The saturation field of the Kondo lattice model on the hexagonal close-packed lattice

Spin-½ electrons move on an infinite three-dimensional lattice with sites A and B in each cell. Each site i also has a localized spin ½, labelled i′. Each cell's bonds, with the far end's cell offset in brackets, are of two types:
  α: A–B, B–A(1,0,0), B–A(0,1,0), B–A(0,0,1), B–A(1,0,1), B–A(0,1,1)
  β: A–A(1,0,0), B–B(1,0,0), A–A(0,1,0), B–B(0,1,0), A–A(1,−1,0), B–B(1,−1,0)
Each site has twelve bonds.

  H = −Σ_bonds t T_ij + Σ_sites J_K S_i·S_i′,

with T_ij = Σ_σ (c†_iσ c_jσ + h.c.), n_i = n_i↑ + n_i↓ and S_i the spin at i. Here t = 1 and J_K = 4. There is n = 1 electron per site. A field adds −ω times the total Sᶻ. What is the least ω = ω_c at which the state with all spins up is a ground state?

Bounds are rounded outwards (lower ones down, upper ones up), and Lanczos's values of Δ up. Percentages come from the printed bounds.

A lower bound on ω_c. The polarized state cannot hop, and is an eigenstate of H with energy 1 per site. If one flipped spin changes H by Δ, a dilute gas of them wins for ω < −Δ. Apply S⁻_A − S⁻_B, summed over the cells R with phase exp(ik·R) at k = (0, π, 0). Lanczos's recursion from this state has the diagonal elements −2, −2, −2, −2, −2 and squared couplings 36, 632/9, 46732/711, ≈60.395. Numbers marked ≈ are rounded from exact fractions, which the later steps use. Two vectors give Δ = −2 − √(0 + 36) ≤ −8.0000, and further ones −12.3064, −14.5245 and −15.5953.
A larger basis has every configuration, up to translation, that H reaches in a few steps from a flip within one site. With 116 of them, the lowest Δ is about −11.248 at k = (0, 0, 0), −10.551 at (0, 0, π/2), −8.569 at (0, 0, π), −14.220 at (0, π, 0), −13.832 at (0, π, π/2), −12.824 at (0, π, π) and −13.017 at (2π/3, 2π/3, 2π/3). At k = (0, π, 0) the proved bounds are:
steps | configurations | ω_c is at least
1 | 28 | 10.2497
2 | 116 | 14.2203
3 | 308 | 15.8364
4 | 648 | 16.6188
The flip can also fall apart. A hole at k = (0, π, 0) changes H by at most −5.0000, and a distant down electron at k = (0, 0, 0) by at most −13.0000, so ω_c ≥ 18, which is better.

An upper bound. Spread the terms of one cell of H − ωSᶻ − μ Σ n_i over equivalent places in a cluster operator h, or in several (I, II, …). The whole is then a positive sum of symmetric copies of these, so if all spins up is lowest in each, it is an exact ground state. The table has the least ω for which this was proved, with each type of term's total shared equally and with the shares optimized. In equal sharing, each of several clusters counts once for every symmetric copy that it has per cell. All sites are equivalent. Sites are named by position, so B100 is site B of cell (1,0,0).
row | sites | bonds | equal weights | optimized | excess over 18 | seconds
(a) | A000 B000; A000 A010 | 1α; 1β | 26.084 | 26.084 | 45% | 0.1
(b) | A000 B000 A010 | 2α 1β | 23.369 | 20.822 | 16% | 0.1
(c) | A000 B000 A010 A100 | 3α 3β | 18.063 | 18.063 | 0.35% | 0.4

Row (a), with sites numbered from 1 as listed, has bonds α 12 in I and β 12 in II. At ω = 26.09 and μ = 0, take
  h on I = −6 T_12 + 4(S_1·S_1′ + S_2·S_2′)/2 − 26.09(Sᶻ_1 + Sᶻ_2)/2 − 26.09(Sᶻ_1′ + Sᶻ_2′)/2.
  h on II = −6 T_12 + 4(S_1·S_1′ + S_2·S_2′)/2 − 26.09(Sᶻ_1 + Sᶻ_2)/2 − 26.09(Sᶻ_1′ + Sᶻ_2′)/2.
All spins up has −25.09 and −25.09. With Sᶻ lower by ½, 1, 3/2, … the lowest levels exceed that by about 0.02, 0.003, 11.51, 12.94, 24.56, 26.09, 39.16, 52.18 on I; 0.02, 0.003, 11.51, 12.94, 24.56, 26.09, 39.16, 52.18 on II. So ω_c ≤ 26.09. The table's 26.084 has a separate certificate, not shown, with less rounded coefficients.

Row (b) has bonds α 12 23, β 13. At ω = 20.83 and μ = −2.59, take
  h = −6(T_12 + T_23)/2 − 6 T_13 + 5.262(S_1·S_1′ + S_3·S_3′)/2 + 2.738 S_2·S_2′ + 2.953(n_1 + n_3)/2 + 2.227 n_2 − 32.735(Sᶻ_1 + Sᶻ_3)/2 − 8.925 Sᶻ_2 − 27.334(Sᶻ_1′ + Sᶻ_3′)/2 − 14.326 Sᶻ_2′.
All spins up has −34.48. The levels exceed that by about 0.003, 0.006, 0.009, 8.68, 13.40, 22.20, 26.95, 36.20, 41.69, 52.08, 67.00, 83.32. So ω_c ≤ 20.83. The table's 20.822 has a separate certificate.

Row (c) has bonds α 12 23 24, β 13 14 34. At ω = 18.07 and μ = −3.969, take
  h = −6(T_12 + T_23 + T_24)/3 − 6(T_13 + T_14 + T_34)/3 + 6(S_1·S_1′ + S_3·S_3′ + S_4·S_4′)/3 + 2 S_2·S_2′ + 5.954(n_1 + n_3 + n_4)/3 + 1.984 n_2 − 27.105(Sᶻ_1 + Sᶻ_3 + Sᶻ_4)/3 − 9.035 Sᶻ_2 − 27.105(Sᶻ_1′ + Sᶻ_3′ + Sᶻ_4′)/3 − 9.035 Sᶻ_2′.
All spins up has −26.202. The levels exceed that by about 0.002, 0.003, 0.005, 0.008, 7.22, 8.95, 15.84, 17.94, 24.88, 27.02, 34.33, 36.15, 45.18, 54.21, 63.25, 72.28. So ω_c ≤ 18.07. The table's 18.063 has a separate certificate.

Result: 18 ≤ ω_c ≤ 18.063. So no larger complex can lie more than 0.063 per flip below the best of the trial states. The upper bound comes from the separate certificate for row (c).